Beyond T2 with three-electron density matrices: formaldazine (H₂CNNCH₂) with its C1–N1–N2–C2 dihedral at 30°, (6e, 6o)

The model geometry is C2, with these bond lengths in Å: C1–N1, C2–N2 1.26; N1–N2 1.27; C1–H1, C2–H3 1.09; C1–H2, C2–H4 1.08. Angles: N2–N1–C1 132°, H1–C1–N1 124°, H2–C1–N1 118°. Dihedrals: C2–N2–N1–C1 102°, N2–N1–C1–H1 −10°, H2–C1–N1–N2 169°. From there the two halves turn rigidly about N1–N2, until the dihedral C1–N1–N2–C2 is 30°. H is the Coulomb Hamiltonian of 6 electrons in the 6 natural orbitals of a ¹A CASSCF/6-31G solution, with 12 inner orbitals (6 a, 6 b) kept full. This finite model is defined by its integrals in double precision, and its lower bounds say nothing about the continuum.

Orbitals (C2 labels; main atomic weights):
1 (a): σ(N1–N2); N 2p 83%, N 2s 14%
2 (b): π(C–N, N–N); N 2p 69%, C 2p 31%
3 (a): π(C–N); C 2p 62%, N 2p 38%
4 (b): π*(C–N); C 2p 69%, N 2p 31%
5 (a): π*(C–N, N–N); N 2p 63%, C 2p 37%
6 (b): σ*(N1–N2); N 2p 63%, N 2s 34%

The determinant Φ with occupations |222000⟩ lies at −186.7356 hartree. E is H's lowest singlet eigenvalue, in millihartree (mEh) from there, and −E will be called the correlation energy. How much of the gap that the two-electron conditions leave do the four three-electron conditions close, and which of them matter?

Energy bounds are rounded outwards (lower ones down, upper ones up). The gaps and percentages that follow come from the printed numbers, except the last sentence's shares, which are rounded to add up to 100%.

⟨H⟩ is linear in the one- and two-electron density matrices (the moments), so its minimum under conditions that every state obeys is a lower bound, here certified in interval arithmetic. The minimizing moments are called the optimum. With annihilators a, occupations n = a†a and their total N, ⟨B†B⟩ ≥ 0 for any linear combination B of monomials aa (D), a†a† (Q) or a†a (G). For aaa (T1) or a†aa (T2), the three-electron terms cancel in ⟨B†B + BB†⟩ ≥ 0. The moments are spin-invariant, and obey the sum rules ⟨X(N − 6)⟩ = ⟨XS_z⟩ = 0 for X = 1 or a†a.

Full CI (92 ¹A functions) gives a state Ψ with the leading weights |222000⟩ 0.893, |211110⟩ 0.039, |220200⟩ 0.035, |220020⟩ 0.0063, |202020⟩ 0.0060, |202200⟩ 0.0060. Ψ proves E ≤ −98.1186 and is numerically exact, so a lower bound's gap to that is its own slack. With two-electron moments alone:
conditions | E ≥ | gap | gap over −E | seconds
DQG | −107.09 | 8.9714 | 9.1% | 0.09
DQG+T1 | −99.693 | 1.5744 | 1.6% | 0.2
DQG+T1+T2 | −98.364 | 0.2454 | 0.25% | 0.7

T1 and T2 each ask only that a sum of two squares be positive. With three-electron moments as further unknowns, each square can be held positive alone: ⟨B†B⟩ ≥ 0 for B of type aaa (D3) and a†a†a† (Q3), which add up to T1, and a†aa (E3) and a†a†a (F3), which add up to T2. The sum rules, now also with X = a†a†aa, tie the 20 electron triples to the 15 pairs. The unknowns grow from 201 to 1,571, and the new conditions are matrices of these sizes, by spatial symmetry.
operators | a | b
D3, Q3, spin 1/2 | 35 | 35
D3, Q3, spin 3/2 | 10 | 10
E3, F3, spin 1/2 | 108 | 108
E3, F3, spin 3/2 | 45 | 45

Each line below adds some of them to DQG+T1+T2. An eigenvalue is the least value of a condition's mean square over B with coefficients of norm 1, and the last column has those below −10⁻⁵ of the conditions left out, at the optimum found. That optimum is uncertified. Its three-electron moments do not enter ⟨H⟩ and need not be unique, so one violated inequality can sometimes be mended at no cost, even where the whole condition cannot.
added | E ≥ | gap over −E | share of the DQG+T1+T2 gap closed | seconds | eigenvalues
D3 and Q3 | −98.359 | 0.25% | 2.0% | 6.1 | E3 −0.0019, F3 −0.0020
E3 | −98.1619 | 0.044% | 82% | 6.0 | D3 −0.00001, Q3 −0.00013, F3 −0.00021
F3 | −98.1676 | 0.050% | 80% | 8.5 | D3 −0.00012, Q3 −0.00001, E3 −0.00020
E3 and F3 | −98.1267 | 0.0083% | 97% | 8.5 | –
all four | −98.1262 | 0.0077% | 97% | 11 | –

With D3 and Q3, the optimum violates F3, for example on orbitals 1 [σ(N1–N2)], 2 [π(C–N, N–N)], 3 [π(C–N)], 5 [π*(C–N, N–N)] and 6 [σ*(N1–N2)]. Take B₁ = a†₅↑a†₆↑a₁↓, B₂ = a†₃↑a†₅↑a₂↓, B₃ = a†₁↑a†₅↑a₆↓ and B₄ = a†₂↑a†₃↑a₅↓.
rounded mean of | Ψ | optimum
B₁†B₁ = n₁↓(1−n₅↑)(1−n₆↑) = n₁↓ − n₁↓n₅↑ − n₁↓n₆↑ + n₁↓n₅↑n₆↑ | 0.95435 | 0.95417
B₂†B₂ = n₂↓(1−n₃↑)(1−n₅↑) | 0.03592 | 0.03642
B₃†B₃ = (1−n₁↑)(1−n₅↑)n₆↓ | 0.00633 | 0.00647
B₄†B₄ = (1−n₂↑)(1−n₃↑)n₅↓ | 0.00185 | 0.00172
B₁†B₂ = (1−n₅↑)a†₁↓a†₃↑a₆↑a₂↓ | −0.00004 | −0.00013
B₁†B₃ = (1−n₅↑)a†₁↑a†₁↓a₆↓a₆↑ | −0.07590 | −0.07671
B₁†B₄ = a†₁↓a₆↑a₅↑a†₂↑a†₃↑a₅↓ = −a†₁↓a†₂↑a†₃↑a₆↑a₅↓a₅↑ | 0.00027 | 0.00008
B₂†B₃ = −(1−n₅↑)a†₁↑a†₂↓a₆↓a₃↑ | −0.00013 | −0.00019
B₂†B₄ = (1−n₃↑)a†₂↑a†₂↓a₅↓a₅↑ | −0.00796 | −0.00815
B₃†B₄ = a†₆↓a₅↑a₁↑a†₂↑a†₃↑a₅↓ = a†₂↑a†₃↑a†₆↓a₅↓a₅↑a₁↑ | −0.00012 | −0.00065
For B = B₁ + 3B₂ + 10B₃ + 13B₄, the last column gives ⟨B†B⟩ = 0.95417 + 9×0.03642 + 100×0.00647 + 169×0.00172 − 6×0.00013 − 20×0.07671 + 26×0.00008 − 60×0.00019 − 78×0.00815 − 260×0.00065 = −0.12937, against 0.05218 in Ψ. T2 lets this pass, because the optimum's ⟨BB†⟩ is about 150, which makes up for it. Imposing this 4×4 block alone gains next to nothing.

With E3, the optimum violates F3, for example on orbitals 1 [σ(N1–N2)], 2 [π(C–N, N–N)], 3 [π(C–N)] and 5 [π*(C–N, N–N)]. Take B₁ = a†₂↑a†₅↑a₅↓, B₂ = a†₂↑a†₃↑a₅↓, B₃ = a†₂↑a†₃↑a₃↓ and B₄ = a†₁↑a†₂↑a₁↓.
rounded mean of | Ψ | optimum
B₁†B₁ = (1−n₂↑)(1−n₅↑)n₅↓ = n₅↓ − n₂↑n₅↓ − n₅↑n₅↓ + n₂↑n₅↑n₅↓ | 0.012714 | 0.012696
B₂†B₂ = (1−n₂↑)(1−n₃↑)n₅↓ | 0.001853 | 0.001848
B₃†B₃ = (1−n₂↑)(1−n₃↑)n₃↓ | 0.001106 | 0.001084
B₄†B₄ = (1−n₁↑)n₁↓(1−n₂↑) | 0.000580 | 0.000571
B₁†B₂ = −(1−n₂↑)n₅↓a†₃↑a₅↑ | 0.001223 | 0.001219
B₁†B₃ = (1−n₂↑)a†₃↑a†₅↓a₅↑a₃↓ | −0.003640 | −0.003644
B₁†B₄ = −(1−n₂↑)a†₁↑a†₅↓a₅↑a₁↓ | −0.000338 | −0.000329
B₂†B₃ = (1−n₂↑)(1−n₃↑)a†₅↓a₃↓ | −0.000569 | −0.000573
B₂†B₄ = −(1−n₂↑)a†₁↑a†₅↓a₃↑a₁↓ | −0.000022 | −0.000027
B₃†B₄ = −(1−n₂↑)a†₁↑a†₃↓a₃↑a₁↓ | 0.000014 | −0.000019
For B = 2B₁ + B₂ + 7B₃ + B₄, the last column gives ⟨B†B⟩ = 4×0.012696 + 0.001848 + 49×0.001084 + 0.000571 + 4×0.001219 − 28×0.003644 − 4×0.000329 − 14×0.000573 − 2×0.000027 − 14×0.000019 = −0.000495, against 0.001289 in Ψ. T2 lets this pass, because the optimum's ⟨BB†⟩ is about 0.92, which makes up for it. Imposing this 4×4 block alone gains next to nothing.

The optima can be compared with Ψ. In this selection, n with no arrow counts both spins, and S is an orbital's spin.
rounded mean of | Ψ | all four | DQG+T1+T2 | DQG
n₁ | 1.982 | 1.982 | 1.981 | 1.977
n₂ | 1.927 | 1.927 | 1.927 | 1.924
n₃ | 1.872 | 1.871 | 1.871 | 1.864
n₄ | 0.128 | 0.128 | 0.129 | 0.136
n₅ | 0.073 | 0.073 | 0.073 | 0.076
n₆ | 0.018 | 0.018 | 0.019 | 0.023
a†₄↑a†₄↓a₃↓a₃↑ | −0.183 | −0.183 | −0.183 | −0.201
a†₅↑a†₅↓a₂↓a₂↑ | −0.082 | −0.082 | −0.082 | −0.094
a†₆↑a†₆↓a₁↓a₁↑ | −0.079 | −0.079 | −0.079 | −0.085
S₄·S₅ | −0.027 | −0.027 | −0.027 | −0.017
S₂·S₄ | −0.011 | −0.011 | −0.011 | −0.013

So −98.1262 ≤ E ≤ −98.1186. The three-electron conditions divide the gap by about 0.2454/0.0076 = 32, for 16 times the run time. What is left is the sum of the certificate's squares in Ψ. In the one found, before rounding, E3 holds 48%, F3 holds 45%, Q3 holds 4% and D3 holds 3%.